Ground state of 21 particles with the Riesz repulsion 1/r² on an open cylinder

21 identical classical particles lie on the cylinder ρ = 1, 0 ≤ z ≤ 1 (ρ is the distance from the z axis). Each of the 210 pairs adds v = 1/r², with r the straight-line distance. Enclose the lowest energy E₀ over all configurations.

Bounds are rounded outwards (lower ones down, upper ones up) after allowing for numerical error, which can move even a round value. Gaps come from the printed bounds, and shares of the gap are rounded so that they add up.

The tangent in r² at r = 1.62 gives v ≥ 0.76207 − 0.1452r² (rounded outwards). All points lie in a ball of squared radius 1.25, so Σ_pairs r² ≤ 551.25, and E₀ ≥ 79.9. A regular 21-gon at ρ = 1 has the distances 0.298, 0.59, 0.868, 1.127, 1.36, 1.564, 1.732, 1.862, 1.95, 1.994. Unrounded, they give v = 11.2544, 2.87751, 1.32799, 0.787825, 0.540383, 0.408991, 0.333333, 0.288508, 0.263024, 0.251404, so E₀ ≤ 386.

The best of 600 numerical descents (point group C2v), with its particles grouped by place on the meridian, and with distances and energies from the unrounded positions:
particles | ρ | z | azimuths φ (°) | nearest r | Σv within
10 | 1 | 0 | 0 35 70 105 140 185 221 256 290 325 | 0.6 to 0.61 | 41.736
1 | 1 | 0.5 | 163 | 0.633 | 0
10 | 1 | 1 | 0 35 70 105 140 185 221 256 290 325 | 0.6 to 0.61 | 41.736
Pairs between rows add 8.576 (1 with 2), 44.785 (1 with 3), 8.576 (2 with 3). The total, verified and rounded up, gives E₀ ≤ 145.41.

Let K(x, x′) = Σ_m K_m(s, s′) cos m(φ − φ′), s being the place on the meridian. If each K_m is a positive semidefinite form in a few functions of s, then Σ_ij K, with i = j included, is a sum of squares. Subtracting it and sharing the one-body terms among the pairs gives E₀ ≥ 210 min [v − 2K(x, x′) + W(x) + W(x′)] with W = −K(x, x)/20. With functions adapted to the trial configuration above, a semidefinite program picks K at sampled positions, and the minimum is then bounded rigorously on small cells that cover all positions. Its dual, the relaxed optimum, is a pair distribution that no configuration need have. The table gives its (uncertified) particle count and mean z in zones cut midway between the rows above, omitting zones with under 0.01 and merging neighbours whose means nearly coincide. Gaps are relative to 21a|v′(a)| = 117, with a = 0.598 the median nearest distance.
functions for m = 0, 1, … | relaxed optimum | lower bound | gap | seconds
3 2 2 1 | 10.48 at ≈0, 0.04 at 0.5, 10.48 at 1 | 113.2 | 28% | 8.6
4 3 2 2 2 1 | 10.23 at 0.01, 0.56 at 0.51, 10.21 at 0.99 | 131.0 | 12% | 8.1
5 4 4 3 3 3 2 2 1 | 10.36 at 0.01, 0.28 at 0.5, 10.36 at 0.99 | 143.65 | 1.5% | 9.9
6 5 5 5 5 5 4 4 4 3 3 2 1 | 10.5 at ≈0, 10.5 at 1 | 144.91 | 0.43% | 14
8 7 7 7 7 7 6 6 6 6 5 5 4 4 3 3 2 | 10.5 at ≈0, 10.5 at 1 | 144.96 | 0.38% | 13

A harmonic costs nothing on a thin ring where its own sum vanishes. On the trial's first row of 10, the unrounded angles give Σ_ij cos m(φ − φ′) = 0.11, 0.09, 0.09, 0.1, 0.13, 0.22, 0.46, 1.22, 4.72, 73.67, 17.66, 2.29, 0.99, 0.75 for m = 1 to 14. Of the best kernel's gap of 0.45 (with shares from unrounded values), 23% is the trial's Σ_ij K, led by m = 1 (7%). Passing from sampled positions to whole cells loses 4%, and the rest is pairs above the minimum.

The number n of particles with 0.25 < z < 0.75 is 1 in the trial and under 0.02 in the best kernel's relaxed optimum. Once n is fixed, pairs with two, one or no particles there can have separate minima. For n = 1 a new kernel gives 20 × 0.707356 + 190 × 0.689912 ≥ 145.23. One more kernel is made for n = 0 and one for n = 2 to 21 together (57 s in all), and each n takes the best bound from any kernel, the earlier ones included:
n | E, at least
0 | 144.96
1 | 145.23
2 | 145.76
3 | 146.41
4 to 21 | 147.02
Bounds above 145.41 rule out all but n = 0 and 1 for a ground state. In all, 144.96 ≤ E₀ ≤ 145.41, a gap of 0.38% against the tangent's 56%.